Quantum Max Cut on a graph with 9 vertices and 12 edges

On 9 qubits, hᵢⱼ = (1 − SWAPᵢⱼ)/2 projects on a singlet. Bound the top eigenvalue λ of Σ hᵢⱼ over the 12 edges 1–2, 1–3, 2–3, 3–4, 3–8, 4–5, 4–6, 4–8, 5–6, 7–8, 7–9, 8–9.

Bounds are rounded outwards (lower ones down, upper ones up). Percentages come from the printed bounds.

Any state's score bounds λ from below. A maximum cut, {1,3,5,6,8,9} | {2,4,7}, misses 1–3, 3–8, 5–6, 8–9, and scores 8/2 as a product state. Singlets on the matching 1–3, 4–8, 5–6, 7–9 leave 1/4 on the other edges, and score 4 + 8/4 = 6.

From above, a star of d edges has Σh ≤ (d+1)/2, so the positive parts of 2⟨h⟩ − 1 form a fractional matching. Its dual, yᵢ + yⱼ ≥ 1 with y = 1/2 on every vertex, gives λ ≤ (12 + 4.5)/2 = 8.25.

Squares of Hermitian operators are nonnegative, and expand by h² = h and {hᵢⱼ, hᵢₖ} = (hᵢⱼ + hᵢₖ − hⱼₖ)/2. Images are under the 48 symmetries generated by (7 9), (5 6), (4 8)(5 7)(6 9), (1 2) and (1 5)(2 6)(3 4).
  (3 − 2(h₁₂ + h₁₃ + h₂₃))² = 9 − 6(h₁₂ + h₁₃ + h₂₃), weight 1, 3 images
  (3 − 2(h₃₄ + h₃₈ + h₄₈))² = 9 − 6(h₃₄ + h₃₈ + h₄₈), weight 1
The weighted sum is ≥ 0, with constant 3×9 + 9 = 36. Each coefficient of −h should reach 6:
  1–2, 5–6, 7–9: 6
  1–3, 2–3, 4–5, 4–6, 7–8, 8–9: 6
  3–4, 3–8, 4–8: 6
So λ ≤ 36/6 = 6.

The matching state attains this, so λ = 6 exactly, and the stars are 38% off. At level k of a hierarchy, a semidefinite program finds the best sum of squares of degree-k polynomials in Paulis or swaps:
  Pauli level 1 (5 moments): λ ≤ 7.5001, 25% off
  swap level 1 (29 moments): λ ≤ 6.00001, <0.001% off

Total spin 9/2 scores 0. For each lower total spin S, the top eigenvalue, and its bound from swap level 1 with ⟨hS²⟩ = S(S+1)⟨h⟩ imposed:
  S = 7/2, irrep [8,1], dimension 9 − 1 = 8: x/2 ≈ 2.725, where x² − 6x + 3 = 0; bound 2.768
  S = 5/2, irrep [7,2], dimension 36 − 9 = 27: x/2 ≈ 4.344, where x⁴ − 18x³ + 106x² − 236x + 156 = 0; bound 4.727
  S = 3/2, irrep [6,3], dimension 84 − 36 = 48: x/2 ≈ 5.635, where x⁴ − 30x³ + 324x² − 1490x + 2451 = 0; bound 5.941
  S = 1/2, irrep [5,4], dimension 126 − 84 = 42: 6; bound 6.001
Only S = 1/2 has a bound reaching λ.